Borromean windows of ABCD and its parts, in barrier-ringed wells

Particles move in the three-dimensional continuum at zero total momentum, with H = Σkᵢpᵢ² + gΣxᵢⱼ v(rᵢⱼ), p = −i∇ and v(r) = −exp(−r²) + 0.3 exp(−(r/1.5)²). Here k = ħ²/2m is 1/10 for A, 1/5 for B, 1 for C and 1 for D, and x is 1 for AB, 3.7 for AC, 2.6 for AD, 0 for BC, 2 for BD and 6.7 for CD. For ABC, ABD, ACD, BCD and ABCD, numbered as written, bound the critical g above which H has negative spectrum. Which can be bound while none of their parts is?

Bounds are rounded outwards (lower ones down, upper ones up), which can only narrow a proved window. The table's ratios come from the printed bounds, and are also rounded outwards.

Counting nodes at zero energy shows that p² + gv first binds at g₀ ∈ [6.4118, 6.4119]. So a pair binds at g₀(kᵢ + kⱼ)/x, which is in [1.923, 1.924] for AB, [1.906, 1.907] for AC, [2.712, 2.713] for AD, [3.847, 3.848] for BD and [1.913, 1.914] for CD.
If the kinetic energy T is at least Σaᵢⱼpᵢⱼ², with each pᵢⱼ conjugate to rᵢⱼ, then H ≥ 0 for g ≤ g₀ min(a/x). The naive shares (kᵢ + kⱼ)/(number of bodies − 1) drop each pair's overall motion, and Hall and Post's (kᵢ + kⱼ)(mᵢ + mⱼ)/Σm do not. Better still, take a simplex with squared edges Dᵢⱼ, put (Dⱼₗ − Dᵢₗ)/2Dᵢⱼ of each spectator's pₗ into pᵢⱼ, match T whenever pᵢ = −pⱼ and the rest vanish, and tune D until a is nearly proportional to x or, where that would collapse the simplex, until one D is 30 times another. Shares and their equations are exact rationals, used unrounded, and decimals of a/x are rounded down. In the other direction, a trial state has negative energy above g = ⟨T⟩/⟨−Σxv⟩.

ABC. For AB and AC, the naive a/x = (3/20, 0.1486) gives 0.952, and Hall and Post's (9/32, 0.2043) gives 1.309. Edges D₁₂ = 14, D₁₃ = 24 and D₂₃ = 35 give p₁₂ = (p₁ − p₂)/2 + (11/28)p₃, p₁₃ = (p₁ − p₃)/2 + (7/16)p₂ and p₂₃ = (p₂ − p₃)/2 + (1/7)p₁. Matching needs
a₁₂ + 0.0039 a₁₃ + 0.1276 a₂₃ ≈ 0.3
0.0115 a₁₂ + a₁₃ + 0.4133 a₂₃ ≈ 1.1
0.7972 a₁₂ + 0.8789 a₁₃ + a₂₃ ≈ 1.2
so T ≈ 0.2956 p₁₂² + 1.096 p₁₃² + 0.0008248 p₂₃². Now a/x ≥ (0.2956, 0.2962), and nothing binds up to 1.895.

ABD. For AB, AD and BD, the naive a/x = (3/20, 0.2115, 3/10) gives 0.961, and Hall and Post's (9/32, 0.2908, 9/40) gives 1.442. Edges D₁₂ = 15, D₁₃ = 47 and D₂₃ = 51 give p₁₂ = (p₁ − p₂)/2 + (2/15)p₃, p₁₃ = (p₁ − p₃)/2 + (18/47)p₂ and p₂₃ = (p₂ − p₃)/2 + (16/51)p₁. Matching needs
a₁₂ + 0.0137 a₁₃ + 0.0347 a₂₃ ≈ 0.3
0.1344 a₁₂ + a₁₃ + 0.6621 a₂₃ ≈ 1.1
0.4011 a₁₂ + 0.7797 a₁₃ + a₂₃ ≈ 1.2
so T ≈ 0.2716 p₁₂² + 0.7050 p₁₃² + 0.5414 p₂₃². Now a/x ≥ (0.2715, 0.2711, 0.2707), and nothing binds up to 1.735.

ACD. For AC, AD and CD, the naive a/x = (0.1486, 0.2115, 0.1492) gives 0.952, and Hall and Post's (0.2725, 0.3878, 0.04975) gives only 0.318. Edges D₁₂ = 32, D₁₃ = 38 and D₂₃ = 47 give p₁₂ = (p₁ − p₂)/2 + (9/64)p₃, p₁₃ = (p₁ − p₃)/2 + (15/76)p₂ and p₂₃ = (p₂ − p₃)/2 + (3/47)p₁. Matching needs
a₁₂ + 0.0916 a₁₃ + 0.1902 a₂₃ ≈ 1.1
0.1292 a₁₂ + a₁₃ + 0.3179 a₂₃ ≈ 1.1
0.4104 a₁₂ + 0.4863 a₁₃ + a₂₃ ≈ 2
so T ≈ 0.7810 p₁₂² + 0.5503 p₁₃² + 1.412 p₂₃². Now a/x ≥ (0.2110, 0.2116, 0.2107), and nothing binds up to 1.350.

BCD. For BD and CD, the naive a/x = (3/10, 0.1492) gives 0.956, and Hall and Post's (18/35, 0.08528) gives only 0.546. Edges D₁₂ = 2580, D₁₃ = 2579 and D₂₃ = 86 give p₁₂ = (p₁ − p₂)/2 − (831/1720)p₃, p₁₃ = (p₁ − p₃)/2 − (1247/2579)p₂ and p₂₃ = (p₂ − p₃)/2 − (1/172)p₁. Matching needs
a₁₂ + 0.9673 a₁₃ + 0.2558 a₂₃ ≈ 1.2
0.9666 a₁₂ + a₁₃ + 0.2442 a₂₃ ≈ 1.2
0.00028 a₁₂ + 0.00027 a₁₃ + a₂₃ ≈ 2
so T ≈ 0.0001032 p₁₂² + 0.7115 p₁₃² + 2.000 p₂₃². Now a/x ≥ (0.3557, 0.2984), and nothing binds up to 1.913.

ABCD. For AB, AC, AD, BD and CD, the naive a/x = (1/10, 0.09909, 0.1410, 1/5, 0.09950) gives 0.635, and Hall and Post's (9/34, 0.1923, 0.2737, 0.2117, 0.03511) gives only 0.225. Edges D₁₂ = 88, D₁₃ = 107, D₁₄ = 113, D₂₃ = 168, D₂₄ = 161 and D₃₄ = 151 give p₁₂ = (p₁ − p₂)/2 + (61/176)p₃ + (3/11)p₄, p₁₃ = (p₁ − p₃)/2 + (40/107)p₂ + (19/107)p₄, p₁₄ = (p₁ − p₄)/2 + (73/226)p₂ + (22/113)p₃, p₂₃ = (p₂ − p₃)/2 + (19/336)p₁ − (5/168)p₄, p₂₄ = (p₂ − p₄)/2 + (25/322)p₁ − (17/322)p₃ and p₃₄ = (p₃ − p₄)/2 + (3/151)p₁ − (7/302)p₂. Matching needs
a₁₂ + 0.0159 a₁₃ + 0.0313 a₁₄ + 0.1967 a₂₃ + 0.1784 a₂₄ + 0.0019 a₃₄ ≈ 0.3
0.0235 a₁₂ + a₁₃ + 0.0932 a₁₄ + 0.3097 a₂₃ + 0.0170 a₂₄ + 0.2305 a₃₄ ≈ 1.1
0.0517 a₁₂ + 0.1040 a₁₃ + a₁₄ + 0.0074 a₂₃ + 0.3337 a₂₄ + 0.2703 a₃₄ ≈ 1.1
0.7167 a₁₂ + 0.7636 a₁₃ + 0.0165 a₁₄ + a₂₃ + 0.3056 a₂₄ + 0.2737 a₃₄ ≈ 1.2
0.5971 a₁₂ + 0.0385 a₁₃ + 0.6773 a₁₄ + 0.2806 a₂₃ + a₂₄ + 0.2274 a₃₄ ≈ 1.2
0.0055 a₁₂ + 0.4591 a₁₃ + 0.4826 a₁₄ + 0.2211 a₂₃ + 0.2000 a₂₄ + a₃₄ ≈ 2
so T ≈ 0.1977 p₁₂² + 0.7313 p₁₃² + 0.5219 p₁₄² + 0.006014 p₂₃² + 0.3960 p₂₄² + 1.331 p₃₄². Now a/x ≥ (0.1977, 0.1976, 0.2007, 0.1979, 0.1986), and nothing binds up to 1.266.

Sums of correlated Gaussians (their number and time in brackets) give upper bounds. A cluster also has negative spectrum once any part of it does, which gives the better upper bound 1.924 for ABD (from AB) and 1.914 for BCD (from CD). The last column is the critical g relative to the g at which one of the cluster's pairs first binds, so it is at most 1.
cluster | critical g ≥ | ≤, small basis | ≤, large basis | ratio
ABC | 1.895 | 1.918 (8, 0.1 s) | 1.907 (32, 0.8 s) | [0.993, 1.000]
ABD | 1.735 | 2.003 (8, 0.1 s) | 1.928 (32, 0.7 s) | [0.901, 1.000]
ACD | 1.350 | 1.558 (8, 0.1 s) | 1.553 (32, 0.8 s) | [0.707, 0.815]
BCD | 1.913 | 1.920 (8, 0.1 s) | 1.915 (32, 0.7 s) | [0.999, 1.000]
ABCD | 1.266 | 1.503 (10, 0.2 s) | 1.495 (48, 2.3 s) | [0.663, 0.785]
For ABC no window below the pair's 1.906 is proved. For ABD no window below the pair's 1.923 is proved. ACD is bound with no bound part for 1.553 < g ≤ 1.906. For BCD no window below the pair's 1.913 is proved. ABCD has negative spectrum before any pair does, but ACD is only excluded up to 1.350, so which of them binds first is undecided.